Lattice gas on a chain with the infinite-range repulsion 216/r³, altered at short range

Each site of an infinite chain holds at most one classical particle, and every pair at distance r costs V(r) = 216/r³, except that V(2) = 3. Bound the least energy per site, E₀, over all configurations of density θ = 2/5, 4/9, 5/9 or 5/7.

Bounds, including those on the terms of a sum, are rounded outwards (lower ones down, upper ones up) after allowing for numerical error, so even a round value can move by one in the last place. Gaps come from the printed bounds.

Number the particles along the chain. The distance from one to its k-th successor is an integer with mean k/θ. If a potential U is convex, Jensen's inequality says that it costs least when that distance takes only the two nearest integers. Summing over k gives Hubbard's lower bound.

Here V = 216, 3, 8, 27/8, 1.728, 1, … is not convex, as its second difference is −77/8 at r = 3. The greatest convex U below V differs from it in U(3) = 5/2, U(4) = 2 and U(5) = 3/2.

Another bound treats distances below R exactly, by a linear program over the frequencies of R-site windows. The positive tail can be dropped, or kept as a convex potential by extending it linearly inwards. For R = 3 the extension is 69/4 and 101/8 at r = 1 and 2, which leaves 795/4 and −77/8 for the windows. Hubbard's bound on the convex part is then added to theirs.

At θ = 2/5, k = 1 to 2 cost at least (U(2) + U(3))/2 = 2.75 and U(5) = 1.5 per particle. Each further 2 in k adds 5 to the distances, and all those terms add at least 1.0804. The sum, times θ, gives E₀ ≥ 2.1321. The most even pattern, 10100 repeated, has E ≤ 3.3234. Repeating 1010101000 does better, with E ≤ 2.5627. So Hubbard's bound leaves a gap of 17% of that energy. The table gives the lower bounds from windows, with their gaps.

R | tail dropped | tail kept
3 | 0.6000 (77%) | 1.3983 (45%)
6 | 1.9124 (25%) | 2.5313 (1.2%)
8 | 2.2124 (14%) | 2.5609 (0.070%)
10 | 2.3390 (8.7%) | 2.5609 (0.070%)

So 2.5609 ≤ E₀ ≤ 2.5627.

At θ = 4/9, k = 1 to 4 cost at least (3U(2) + U(3))/4 = 2.875, (U(4) + U(5))/2 = 1.75, (U(6) + 3U(7))/4 ≥ 0.72230 and U(9) ≥ 0.29629 per particle. Each further 4 in k adds 9 to the distances, and all those terms add at least 0.46504. The sum, times θ, gives E₀ ≥ 2.7149. The most even pattern, 101010100 repeated, has E ≤ 3.6823. Repeating 101010101010101000 does better, with E ≤ 3.2908. So Hubbard's bound leaves a gap of 18%.

R | tail dropped | tail kept
3 | 1.0000 (70%) | 2.6128 (21%)
6 | 2.4791 (25%) | 3.2422 (1.5%)
8 | 2.8680 (13%) | 3.2767 (0.43%)
10 | 3.0321 (7.9%) | 3.2868 (0.12%)

So 3.2868 ≤ E₀ ≤ 3.2908.

At θ = 5/9, k = 1 to 5 cost at least (U(1) + 4U(2))/5 = 45.6, (2U(3) + 3U(4))/5 = 2.2, (3U(5) + 2U(6))/5 = 1.3, (4U(7) + U(8))/5 ≥ 0.5881 and U(9) ≥ 0.2962 per particle. Each further 5 in k adds 9 to the distances, and all those terms add at least 0.6107. The sum, times θ, gives E₀ ≥ 28.108. The most even pattern, 110101010 repeated, has E ≤ 29.865. Repeating 111010101010101010 does better, with E ≤ 29.474. So Hubbard's bound leaves a gap of 4.6%.

R | tail dropped | tail kept
3 | 25.333 (14%) | 28.795 (2.3%)
6 | 28.268 (4.1%) | 29.424 (0.17%)
8 | 28.838 (2.2%) | 29.459 (0.051%)
10 | 29.082 (1.3%) | 29.469 (0.017%)

So 29.469 ≤ E₀ ≤ 29.474.

At θ = 5/7, k = 1 to 5 cost at least (3U(1) + 2U(2))/5 = 130.8, (U(2) + 4U(3))/5 = 2.6, (4U(4) + U(5))/5 = 1.9, (2U(5) + 3U(6))/5 = 1.2 and U(7) ≥ 0.629 per particle. Each further 5 in k adds 7 to the distances, and all those terms add at least 1.303. The sum, times θ, gives E₀ ≥ 98.88. The most even pattern, 1110110 repeated, has E ≤ 102.91. Repeating 1111010 does better, with E ≤ 101.97. So Hubbard's bound leaves a gap of 3.0%.

R | tail dropped | tail kept
3 | 93.85 (8.0%) | 100.15 (1.8%)
6 | 100.14 (1.8%) | 101.95 (0.020%)
8 | 101.02 (0.93%) | 101.95 (0.020%)
10 | 101.37 (0.59%) | 101.96 (0.0098%)

So 101.96 ≤ E₀ ≤ 101.97, which meet to within rounding.

The linear programs took 0.6 s.